Exactly solvable pieces for the spin-5/2 Heisenberg model on the bilayer checkerboard lattice, J = (1, 3/4, −1)

Spins 5/2 sit on the infinite bilayer checkerboard lattice. Its 2D cell has four sites (A1 to A4), and A2(−1,0) is A2 shifted by (−1,0) cells. Each cell's 14 bonds form three symmetry classes:
class 1, J₁ = 1: A1–A2, A1–A2(−1,0), A1–A2(0,1), A1–A2(−1,1), A3–A4, A3–A4(1,0), A3–A4(0,−1), A3–A4(1,−1) (in a layer, making separate nets)
class 2, J₂ = 3/4: A1–A1(0,1), A2–A2(1,0), A3–A3(1,0), A4–A4(0,1) (in a layer, making chains)
class 3, J₃ = −1: A1–A4, A2–A3 (rungs, making dimers)
H = Σ J Sᵢ·Sⱼ counts each bond once, with ħ = 1. Bound the ground-state energy per site, e.

Decimal bounds are rounded outwards (lower ones down, upper ones up). Gaps and percentages come from the printed numbers.

Let cₖ be the mean of ⟨S·S⟩ over class k. The classes have 2, 1 and 1/2 bonds per site, so e = 2c₁ + (3/4)c₂ − (1/2)c₃. An operator inequality on a small piece, averaged over its symmetry copies, constrains c₁, c₂ and c₃ in any state. Minimizing e under such constraints gives a lower bound. A piece's sites are numbered as listed, and a sum of spins shares its letter with its quantum number.

Single bonds allow −35/4 ≤ c₁, c₂, c₃ ≤ 25/4, so e ≥ −435/16, with the optimum c = (−35/4, −35/4, 25/4).

Stars.
(a) On the four-arm star {A1, A2, A2(−1,0), A2(0,1), A2(−1,1)}, K = S₂+S₃+S₄+S₅ and T = S₁+K give S₁·K = (1/2)T(T+1) − (1/2)K(K+1) − 35/8, with minimum −55/2 at (K, T) = (10, 15/2) (next −25 at (9, 13/2), then −45/2 at (8, 11/2)). Its four bonds of class 1 give 4c₁ ≥ −55/2, which the last optimum's −35 violates.
(b) On the six-arm star {A1, A2, A1(0,1), A1(0,−1), A2(−1,0), A2(0,1), A2(−1,1)}, K = S₂+…+S₇ and T = S₁+K give S₁·K = (1/2)T(T+1) − (1/2)K(K+1) − 35/8, with minimum −40 at (K, T) = (15, 25/2) (next −75/2 at (14, 23/2), then −35 at (13, 21/2)). Its bonds 1–2, 1–5, 1–6, 1–7 (class 1) and 1–3, 1–4 (class 2) give 4c₁ + 2c₂ ≥ −40, which the last optimum's −105/2 violates.
By c₃ ≤ 25/4, (a) and (b), e = (1/2)(−c₃) + (1/8)(4c₁) + (3/8)(4c₁ + 2c₂) ≥ −25/8 − 55/16 − 15 = −345/16, now at c = (−55/8, −25/4, 25/4).

Simplices.
(c) On the tetrahedron {A1, A2, A1(0,−1), A2(−1,0)}, T = S₁+S₂+S₃+S₄ gives S₁·S₂ + S₁·S₃ + S₁·S₄ + S₂·S₃ + S₂·S₄ + S₃·S₄ = (1/2)T(T+1) − 35/2, with minimum −35/2 at T = 0 (next −33/2 at 1, then −29/2 at 2). Its bonds 1–2, 1–4, 2–3, 3–4 (class 1) and 1–3, 2–4 (class 2) give 4c₁ + 2c₂ ≥ −35/2, which the last optimum's −40 violates.
By c₃ ≤ 25/4, (a) and (c), e = (1/2)(−c₃) + (1/8)(4c₁) + (3/8)(4c₁ + 2c₂) ≥ −25/8 − 55/16 − 105/16 = −105/8, now at c = (−55/8, 5, 25/4).

Complete multipartite pieces gain nothing, as c = (−55/8, 5, 25/4) still satisfies all 4 inequalities kept for these pieces, which aren't listed here.

Pieces with weighted inner bonds.
(d) On the bow tie {A1, A2, A2(−1,0), A2(0,1), A2(−1,1)}, K = S₂+S₃, L = S₄+S₅, M = K+L and T = S₁+M give 2S₁·M + S₄·S₅ + S₂·S₃ = T(T+1) − M(M+1) + (1/2)L(L+1) + (1/2)K(K+1) − 105/4, with minimum −85/2 at (K, L, M, T) = (4, 4, 8, 11/2), (4, 5, 9, 13/2) and (5, 5, 10, 15/2) (next −83/2 at (3, 4, 7, 9/2) and (3, 5, 8, 11/2)), up to swapping like groups of sites. Its bonds 1–2, 1–3, 1–4, 1–5 (class 1) and 2–3, 4–5 (class 2), counted with their weights, give 8c₁ + 2c₂ ≥ −85/2, which the last optimum's −45 violates.
(e) On the 7-site piece {A1, A2, A1(0,−1), A2(−1,0), A1(0,1), A2(0,1), A2(−1,1)}, K = S₂+S₃+S₄, L = S₅+S₆+S₇, M = K+L and T = S₁+M give 7S₁·M + 5(S₅·S₆ + S₅·S₇ + S₆·S₇) + 5(S₂·S₃ + S₂·S₄ + S₃·S₄) = (7/2)T(T+1) − (7/2)M(M+1) + (5/2)L(L+1) + (5/2)K(K+1) − 1295/8, with minimum −385/2 at (K, L, M, T) = (5/2, 5/2, 5, 5/2), (5/2, 7/2, 6, 7/2) and (7/2, 7/2, 7, 9/2) (next −375/2), up to swapping like groups of sites. Its eight class-1 and four class-2 bonds, counted with their weights, give 48c₁ + 24c₂ ≥ −385/2, which the last optimum's −210 violates.
By c₃ ≤ 25/4, (d) and (e), e = (1/2)(−c₃) + (1/8)(8c₁ + 2c₂) + (1/48)(48c₁ + 24c₂) ≥ −25/8 − 85/16 − 385/96 = −1195/96, now at c = (−635/96, 125/24, 25/4).

Trial states give upper bounds.
Put A2 and A3 down and A1 and A4 up in every cell. Then 8 of 8, 0 of 4 and 0 of 2 bonds are antiparallel, so c = (−25/4, 25/4, 25/4) and e ≤ −175/16 = −10.9375.
On each antiparallel bond, with i up and j down, now apply exp(−2iθ SˣᵢSʸⱼ), and write s = sin θ, u = cos θ. These gates commute, and a partner of spin S shortens a site's mean spin by u^(2S). Summing 2S over a site's partners gives m = 20. With g = uᵐ⁻¹, a gated bond's ⟨S·S⟩ is multiplied by gᵢgⱼ + s(gᵢ + gⱼ), and any other's by u^(2S) for each partner that its ends don't share:
  c₁ = −(25/4)u³⁸ − (25/2)su¹⁹
  c₂ = (25/4)u²⁰
  c₃ = (25/4)u⁴⁰
At s = 0.05, c ≈ (−6.57002, 6.09550, 5.94481) and e ≤ −11.5408.

Each row keeps the pieces above it, except in the last column. Gaps run from the exact fractions above to the −11.5408 of the gated state, relative to its magnitude.
pieces added | inequalities kept for these pieces (the strongest for each left side) | e ≥ | gap | e ≥ from these and single bonds
single bonds | 6 | −27.1875 | 136% | −27.1875
stars | 16 | −21.5625 | 87% | −21.5625
simplices | 1 | −13.1250 | 14% | −13.4375
complete multipartite pieces | 4 | −13.1250 | 14% | −23.7500
pieces with weighted inner bonds | 316 | −12.4480 | 7.9% | −12.4480
The last column also rests on:
  2c₁ + 2c₂ ≥ −30, from equal weights on the square {A1, A2, A1(0,−1), A2(−1,0)} (opposite corners first)
  4c₁ ≥ −30, from equal weights on the square {A1, A1(1,0), A2, A2(0,1)} (opposite corners first)
  for simplices, e = (1/4)(−c₂) + (1/2)(−c₃) + (1/2)(4c₁ + 2c₂) ≥ −25/16 − 25/8 − 35/4 = −215/16
  for complete multipartite pieces, e = (1/2)(−c₃) + (3/8)(2c₁ + 2c₂) + (5/16)(4c₁) ≥ −25/8 − 45/4 − 75/8 = −95/4
Of the inequalities kept in all rows together, 330 aren't printed above, as no bound in the table needs them.

So −12.4480 ≤ e ≤ −11.5408. The gated state leaves slack 0.3052 in c₃ ≤ 25/4, 2.1308 in (d) and 23.4310 in (e). Multiplied by 1/2, 1/8 and 1/48, that is 17%, 29% and 54% of the gap of 0.9072. With e ≤ −11.5408, single bonds and the lettered inequalities force −6.875 ≤ c₁ ≤ −4.800; c₂ ≥ 1.579; c₃ ≥ 4.435.